Closing an energy window from both sides: the valence electrons of GeCl at 2.40 Å

GeCl, with its nuclei 2.40 Å apart along z. We keep 11 electrons in 8 atom-centred combinations of ROHF/def2-SVP orbitals of the doublet, and freeze the other 38. They are 1 = s(Cl), 2 = p(Ge→Cl), 3 = sp(Cl→Ge), 4 = s(Ge), 5 = px(Cl), 6 = py(Cl), 7 = px(Ge), 8 = py(Ge).

H = Σ h_pq E_pq + ½ Σ (pq|rs)(E_pq E_rs − δ_qr E_ps), where E_pq = a_p†a_q + b_p†b_q, and a and b annihilate up and down electrons. Our bounds are for this finite model, defined by these rounded integrals, with h_pq = h_qp, (pq|rs) = (qp|rs) = (rs|pq) and all others zero. Repulsion integrals under 4 were replaced by their mean field. All energies are in millihartree.
h11 = −4653, h22 = −2979, h33 = −4513, h44 = −2934, h55 = −4179, h66 = −4177, h77 = −2606, h88 = −2640, h12 = −104, h13 = −342, h14 = 20, h23 = −269, h24 = −401, h34 = 25, h57 = −58, h68 = −32
(11|11) = 617, (11|22) = 216, (11|33) = 484, (11|44) = 173, (11|55) = 515, (11|66) = 513, (11|77) = 177, (11|88) = 179, (22|22) = 393, (22|33) = 297, (22|44) = 366, (22|55) = 240, (22|66) = 241, (22|77) = 327, (22|88) = 333, (33|33) = 627, (33|44) = 224, (33|55) = 492, (33|66) = 492, (33|77) = 225, (33|88) = 230, (44|44) = 422, (44|55) = 190, (44|66) = 191, (44|77) = 362, (44|88) = 367, (55|55) = 526, (55|66) = 467, (55|77) = 197, (55|88) = 197, (66|66) = 526, (66|77) = 194, (66|88) = 200, (77|77) = 355, (77|88) = 318, (88|88) = 365
(12|12) = 4, (13|13) = 59, (15|15) = 100, (16|16) = 99, (23|23) = 12, (24|24) = 67, (27|27) = 24, (28|28) = 25, (35|35) = 45, (36|36) = 46, (47|47) = 78, (48|48) = 79, (56|56) = 29, (78|78) = 21
(11|12) = 25, (11|13) = −37, (11|14) = 4, (11|23) = −4, (11|24) = 37, (11|34) = −18, (11|68) = −5, (22|12) = −18, (22|13) = 30, (22|14) = −8, (22|23) = 19, (22|24) = 34, (22|34) = 6, (22|57) = 4, (33|12) = 5, (33|13) = 66, (33|14) = −6, (33|23) = 26, (33|24) = 58, (33|34) = −14, (33|57) = 7, (33|68) = 4, (44|12) = −19, (44|13) = 20, (44|14) = −4, (44|24) = −15, (44|34) = 7, (44|68) = −5, (55|12) = 12, (55|13) = 25, (55|23) = 10, (55|24) = 43, (55|34) = −14, (66|12) = 12, (66|13) = 26, (66|23) = 10, (66|24) = 43, (66|34) = −14, (77|12) = −15, (77|13) = 20, (77|14) = −6, (77|23) = 5, (77|24) = 11, (88|12) = −15, (88|13) = 20, (88|14) = −6, (88|23) = 5, (88|24) = 14
(12|13) = −10, (13|14) = −6, (13|23) = 10, (13|24) = 7, (13|57) = 4, (14|24) = −6, (15|17) = −5, (15|25) = 7, (15|27) = 6, (15|35) = 32, (15|37) = 4, (15|47) = 7, (16|18) = −5, (16|26) = 7, (16|28) = 6, (16|36) = 32, (16|48) = 7, (23|24) = 17, (24|34) = −7, (24|57) = 6, (24|68) = 6, (25|27) = 4, (25|35) = 4, (25|47) = 7, (26|28) = 4, (26|36) = 4, (26|48) = 7, (27|35) = 7, (27|47) = 11, (28|36) = 8, (28|48) = 14, (35|47) = 7, (36|48) = 7

We want a narrow window on the energy E of the lowest doublet. Is the lower bound or the trial state more at fault? The variational 2-RDM (two-electron reduced density matrix) lower bound, or bootstrap, is a semidefinite program. Its unknowns are the one- and two-body moments (expectation values), and it minimizes ⟨H⟩ under conditions that the true state meets. The moments that it finds, the minimizer, need not be those of any state. They can be taken real, and averaged over spin rotations and the changes of orbitals' signs that leave H unchanged. For an open shell, averaging over rotations makes the program smaller but the bound weaker. We start with the sum rules ⟨N⟩ = 11, ⟨E_pq N⟩ = 11⟨E_pq⟩ and ⟨S²⟩ = ¾, and with ⟨O†O⟩ ≥ 0 for every O that removes two electrons (the P condition), adds two (Q) or moves one (G). At each step we try further conditions, going on to larger ones, up to a limit, if none gains much. We shortlist them by their results, and from that list keep the cheapest that gains at least three quarters as much as the best. We then try some larger trial states, and take the smallest that would gain more than that condition did. As if full CI were out of reach, we allow at most 856 coefficients.

For orbital 1, say, α1 = a1†a1, β1 = b1†b1, α1′ = 1 − α1, n1 = E11, m1 = 2 − n1, q1 = n1 − 1, S1 is its spin, and z1 and s1 project on zero and single occupation. A configuration lists the number of electrons in each orbital. The upper bound comes from a cheap configuration-interaction (CI) trial state, here CI with a fixed number of electrons in each group of orbitals (2 in {1}, 2 in {2,3}, 2 in {4}, 3 in {5,7}, 2 in {6,8}), at −24649.248. Its main configurations, with their weights rounded down, are 20222210 43.6%, 21122210 38.0%, 20222111 8.1%, 22022210 3.4%, 21122111 3.0%, 20221220 2.3%. We pair the orbitals whose charges are most anticorrelated in the minimizer, and later add configurations in order of their gains in perturbation theory. Numbers are computed in floating point unless they are called proved. Proved bounds are rounded outwards. Unproved energies and gains can be off by 1 in their last digit, as we round them so that they add up. Working uses the printed numbers, an expectation value given without working uses the unrounded moments, and a 0 may be a small number rounded.

Step 1. P, Q and G give −24671.214, which leaves a gap of 21.966. We show a few of the moments, rounded, in units of 10⁻⁴. We mostly pick ones that differ a lot from the trial state's, or that a test below depends on.
moment | meaning | trial state | minimizer
n8 | electrons in py(Ge) | 1163 | 3035
q7 | excess electrons in px(Ge) | 342 | −964
z4 | s(Ge) empty | 0 | 269
S4·S7 | spin correlation of s(Ge) and px(Ge) | 0 | 108
S4·S8 | spin correlation of s(Ge) and py(Ge) | 0 | 18
E24² | a pair from s(Ge) to p(Ge→Cl) | 0 | −1251
E84² | a pair from s(Ge) to py(Ge) | 0 | −2139
Against the trial state, the minimizer changes the terms of H that move no electrons by +11.77. Among the others, it saves most on moving a pair from s(Ge) to py(Ge) (−16.90), then a pair from s(Ge) to p(Ge→Cl) (−8.38), then an electron from s(Cl) to sp(Cl→Ge) (−5.18).

Erdahl's T1 condition is ⟨O†O + OO†⟩ ≥ 0 for any sum O of products of three annihilators. The three-body terms cancel. T2 is like T1, but for products of a creator followed by two annihilators. The negative eigenvalues of the whole T1 matrix, over spin orbitals, add up to −1914 in those units, with most weight on products of the orbitals 478 (14%), 234 (12%), 488 (8%) and 688 (6%). Those of T2 add up to −7433, led by 4†47 (5%), 8†23 (4%), 4†24 (3%) and 4†48 (3%).

To find the numbered tests, we scan thousands of simple inequalities at the minimizer, and pick a few that it breaks, favouring short ones with a large estimated gain.

(1) While s(Ge) holds one electron, the other orbitals have spin 0 or 1, to make ½ in all. Then S4·S = ½(S² + S4² − (S − S4)²) is ¾ or −¼. So S4·S ≤ ¾ s4.
⟨S4·S⟩ = ⟨¾ s4 + S1·S4 + S2·S4 + S3·S4 + S4·S5 + S4·S6 + S4·S7 + S4·S8⟩ = ¾(22) + (−1) + 12 + (−24) + (−5) + (−19) + 108 + 18 = 105.5
⟨¾ s4 − S4·S⟩ = ¾(22) − 105.5 = −89, which is impossible. The trial state gives 0.

(2) X = β4′ + β7 − α4′ takes integer values, so X(X − 1) ≥ 0.
⟨½X(X − 1)⟩ = ⟨α4′ − α4′β4′ − α4′β7 + β4′β7⟩ = 280 − 269 − 195 + 123 = −61, which is impossible. The trial state gives 0.

Braces limit O to some orbitals. Three sets in braces give the orbitals for each of O's three factors. Doublet or quartet limits O to that spin. We can ask that a few orbitals have a positive reduced density matrix, with only the electron numbers and spins that the other orbitals can complete. Its higher moments are new unknowns, shared with any other condition on those orbitals.
A condition's cost is its number of Lagrange multipliers: one for an equation or inequality, and r(r + 1)/2 for each spin block with r rows, which makes 6304 for P, Q and G. Its least eigenvalue is that of its matrix at the current minimizer, in the moments' units, with a row for each distinct product of operators. Its gain is the rise in the bound when we add it and solve again. A density matrix has a row for each allowed state. Higher moments are chosen to make the least eigenvalue as large as possible, even where kept conditions share them.
To search for good orbitals for a type of condition, we estimate the gains of many choices, solve with up to three of the most promising, and list the best. Other candidates may just take the orbitals of a numbered test. In all we solve with 10 conditions, and list 7.
condition | cost | least eigenvalue | gain
(1) alone | 1 | – | 0.274
(1) for every choice of orbitals | 8 | – | 0.274
(2) for every choice of orbitals | 56 | – | 0.400
T1 on {2,4}{3,4}{1,2,3,7} | 281 | −74 | 0.752
quartet T2 on {2,3,4,7} | 300 | −43 | 0.886
density matrices of {2,3,4}, {2,4,7}, {3,4,7} and {4,5,7} | 416 | −16 | 2.437
T2 on {2,4}†{3,4}{2,3,6,7,8} | 912 | −156 | 1.398
We keep the density matrices of {2,3,4}, {2,4,7}, {3,4,7} and {4,5,7}, and the gap falls to 19.529.

We can also lower the upper bound. The trial state has 34 coefficients, one for each spin-adapted configuration, and we try some with more.
trial state | coefficients | fall in energy
the same CI with 20202212, 22202210 and 21102212 added | 38 | 9.962
CI with at most one singly occupied orbital | 168 | −166.168
CISD (up to two electrons moved from 20222210) | 208 | 5.455
CISDT (up to three electrons moved from 20222210) | 608 | 14.526
We move to the same CI with 20202212, 22202210 and 21102212 added, at −24659.210, and the gap falls to 9.567.

Step 2.
moment | meaning | trial state | minimizer
q7 | excess electrons in px(Ge) | 312 | −2156
s7 | px(Ge) singly occupied | 9688 | 7297
z4 | s(Ge) empty | 132 | 215
q2m4 | excess electrons in p(Ge→Cl) times holes in s(Ge) | −72 | 97
E75 | an electron from px(Cl) to px(Ge) | 1677 | 2522

The negative eigenvalues of T1 add up to −1170, led by 478 (17%), 488 (9%), 688 (9%) and 234 (7%). Those of T2 add up to −4075, led by 4†48 (4%), 2†27 (4%), 4†24 (4%) and 8†23 (3%).

(3) W = S4·S6 − 3 S4·S8 vanishes unless s(Ge) has an unpaired electron. If only orbital 6 has one too, W ≥ −¾, and if only 8 has, W ≥ −¾. If both have, W is −½ in the quartet and ½ ± ½√13 in the doublets. So, rounding down, W ≥ −(11/8) s4.
⟨(11/8) s4 + S4·S6 − 3 S4·S8⟩ = (11/8)(23) + (−18) − 3(40) ≈ −106, which is impossible. The trial state gives 0.

(4) X = α2 + α3 − α1′ − α4′ takes integer values, so X(X − 1) ≥ 0.
⟨½X(X − 1)⟩ = ⟨α1′ + α4′ − α1′α2 − α1′α3 + α1′α4′ + α2α3 − α2α4′ − α3α4′⟩ = 17 + 227 − 17 − 17 + 5 + 91 − 140 − 178 = −12, which is impossible. The trial state gives 3.3. Mixing in 12/15.3 ≈ 78% of the trial state would repair it, so alone it can close at most that much of the gap.

T2′ extends T2 by letting each of its two squares add its own single annihilators, on any of the same orbitals, to O.
We solve with 18 conditions, and list 9. From a long list like this one we also drop some at random, but never the best of all.
condition | cost | least eigenvalue | gain
(3) alone | 1 | – | 0.076
(4) alone | 1 | – | 0.154
density matrix of {4,6,8} | 104 | −5.6 | 0.293
density matrices of {1,4,8}, {2,4,8}, {3,4,8} and {4,6,8} | 416 | −7.3 | 0.607
density matrix of {1,2,3,4} | 847 | −0.30 | 0.256
T2 on {2,4}†{3,4}{2,3,6,7,8} | 912 | −70 | 0.259
density matrices of {2,4,6,8} and {2,4,7,8} | 1694 | −2.2 | 1.637
T1 on {2,4}{1,4,7,8}{2,3,5,6,8} | 2684 | −93 | 0.455
T2′ on {2,4,6,8}†{2,4}{2,3,6,8} | 2891 | −84 | 0.597
We keep the density matrices of {2,4,6,8} and {2,4,7,8}, and the gap falls to 7.930.

trial state | coefficients | fall in energy
the same CI with 22002212, 11222210 and 21212210 added | 43 | 2.111
multireference CISD (up to two electrons moved from 20222210, 21122210 or 20222111) | 499 | 4.148
CISDT (up to three electrons moved from 20222210) | 608 | 4.564
CI with at most three singly occupied orbitals | 728 | −9.553
We move to the same CI with 22002212, 11222210 and 21212210 added, at −24661.321, and the gap falls to 5.819.

Step 3.
moment | meaning | trial state | minimizer
n8 | electrons in py(Ge) | 1263 | 2530
q7 | excess electrons in px(Ge) | 306 | −593
s2 | p(Ge→Cl) singly occupied | 4385 | 4322
S2·S7 | spin correlation of p(Ge→Cl) and px(Ge) | 172 | 336
E24 | an electron from s(Ge) to p(Ge→Cl) | −238 | 118
Against the trial state, the minimizer changes the terms of H that move no electrons by +2.30. Among the others, it saves most on moving an electron from s(Ge) to p(Ge→Cl) (−6.20), then an electron from s(Cl) to p(Ge→Cl) (−5.10), then an electron from px(Cl) to px(Ge) (−3.79).

The negative eigenvalues of T1 add up to −409, led by 478 (29%), 678 (8%), 578 (7%) and 237 (5%). Those of T2 add up to −1504, led by 2†27 (6%), 2†23 (5%), 7†23 (3%) and 3†37 (3%).

(5) This tests the spins and occupations of p(Ge→Cl), sp(Cl→Ge) and px(Ge) with the T2 operators u = b2†a2a3, v = b1†a1a3 and w = b7†a3a7, writing (u,v) for ⟨u†v + vu†⟩.
(u,u) = ⟨α2β2′α3 + α2′β2α3′⟩ = ⟨β2 − α2β2 + α2α3 − β2α3⟩ = 2567 − 406 + 71 − 2219 = 13
(v,v) = ⟨α1β1′α3 + α1′β1α3′⟩ = ⟨α1′ − α1′β1′ − α1′α3 + β1′α3⟩ = 15 − 4 − 15 + 13 = 9
(w,w) = ⟨α3α7β7′ + α3′α7′β7⟩ = ⟨β7 + α3α7 − α3β7 − α7β7⟩ = 4703 + 3430 − 3658 − 291 = 4184
(u,v) = ⟨−a1†b2†b1a2⟩ = −8
(u,w) = ⟨a2†b7†b2a7⟩ = −224
(v,w) = ⟨a1†b7†b1a7⟩ = 5
For O = 20u + 13v + w, (O,O) = 400(13) + 169(9) + 4184 + 520(−8) + 40(−224) + 26(5) = −2085, which is impossible. The trial state gives 5657.

We solve with 16 conditions, and list 9.
condition | cost | least eigenvalue | gain
quartet T2 on {1,2,3,7} | 300 | −13 | 0.057
density matrices of {1,4,8}, {2,4,8}, {3,4,8} and {4,6,8} | 416 | 0.02 | 0.000
density matrices of {1,2,3}, {1,2,4}, {2,3,7} and {3,4,5} | 416 | −3.2 | 0.261
density matrix of {1,2,3,7} | 847 | −1.0 | 0.267
density matrix of {2,3,4,7} | 847 | −1.1 | 0.488
T2 on {2,3,4,5,7}†{2,3,4,7}{3,4,5,7} | 7945 | −52 | 0.323
T2′ on {2,3,4,5,7}†{2,3,4,7}{2,3,4,5,7} | 9790 | −54 | 0.392
T2′ on {2,3,4,5,6,7,8}†{2,3,4,7,8}{2,3,4,7,8} | 20440 | −45 | 1.041
quartet T2 | 25200 | −21 | 0.611
The last addition has cut the gain of the density matrices of {1,4,8}, {2,4,8}, {3,4,8} and {4,6,8} from 0.607 to 0.000. We keep T2′ on {2,3,4,5,6,7,8}†{2,3,4,7,8}{2,3,4,7,8}, and the gap falls to 4.778.

trial state | coefficients | fall in energy
the same CI with 22202111, 02222210 and 22112210 added | 48 | 1.273
multireference CISD (up to two electrons moved from 20222210 or 21122210) | 384 | 1.385
multireference CISD (up to two electrons moved from 20222210, 21122210 or 20222111) | 499 | 2.037
CISDT (up to three electrons moved from 20222210) | 608 | 2.453
We move to the same CI with 22202111, 02222210 and 22112210 added, at −24662.594, and the gap falls to 3.505.

Step 4.
moment | meaning | trial state | minimizer
n8 | electrons in py(Ge) | 1296 | 2218
q7 | excess electrons in px(Ge) | 300 | −313
s7 | px(Ge) singly occupied | 9700 | 9037
E21 | an electron from s(Cl) to p(Ge→Cl) | −321 | −78
E24 | an electron from s(Ge) to p(Ge→Cl) | −61 | 130

The negative eigenvalues of T1 add up to −259, led by 478 (42%), 678 (11%), 578 (9%) and 238 (4%). Those of T2 add up to −414, led by 3†37 (5%), 3†38 (5%), 2†27 (4%) and 2†78 (3%).

condition | cost | least eigenvalue | gain
T2 on {1,2,3,4,5}†{4,5,7}{1,2,3,7} | 8210 | −11 | 0.103
all of T1 | 15792 | −60 | 0.172
quartet T2 | 25200 | −13 | 0.258
T2 on {1,2,3,4,5,7} | 27531 | −11 | 0.134
We keep quartet T2, and the gap falls to 3.247.

trial state | coefficients | fall in energy
the same CI with 12122210, 21212111 and 20201222 added | 56 | 0.756
the same CI with 12122210, 21212111, 20201222, 11222111, 22201220, 12122111, 21101222 and 22112111 added | 74 | 1.604
multireference CISD (up to two electrons moved from 20222210 or 21122210) | 384 | 0.112
multireference CISD (up to two electrons moved from 20222210, 21122210 or 20222111) | 499 | 0.764
We move to the same CI with 12122210, 21212111 and 20201222 added, at −24663.350, and the gap falls to 2.491.

We stop here, as the conditions' gains have become small next to their total so far.

These four additions cost 47750. Leaving out each addition in turn would lose 0.008, 0.134, 0.688 and 0.258. For comparison, with the last trial state, P, Q and G would leave 5.261 with all of T1 at a cost of 15792, or 1.868 with all of T2′ at a cost of 164856.

For the member of the multiplet with Sz = S, which S₊ annihilates, instead of the average over rotations, P, Q and G alone would cost 18200 and leave an energy gap of 4.333.

For the conditions that we kept, the Lagrange multipliers write H as a constant plus terms with nonnegative expectation values (a sum-of-squares certificate, too long to print). Rounding them and the trial state, checking in exact arithmetic and rounding the result outwards proves −24665.842 ≤ E ≤ −24663.349.
Evaluating the certificate in the trial state shows where the remaining gap is, rounded so as to add up: 0.042 in P, 0.499 in Q, 0.483 in G, 0.034 in the density matrices of {2,3,4}, {2,4,7}, {3,4,7} and {4,5,7}, 0.205 in the density matrices of {2,4,6,8} and {2,4,7,8}, 0.872 in T2′ on {2,3,4,5,6,7,8}†{2,3,4,7,8}{2,3,4,7,8} and 0.356 in quartet T2. Full CI, which is affordable here, gives −24664.856, so 1.506 of the gap is the trial state's own error.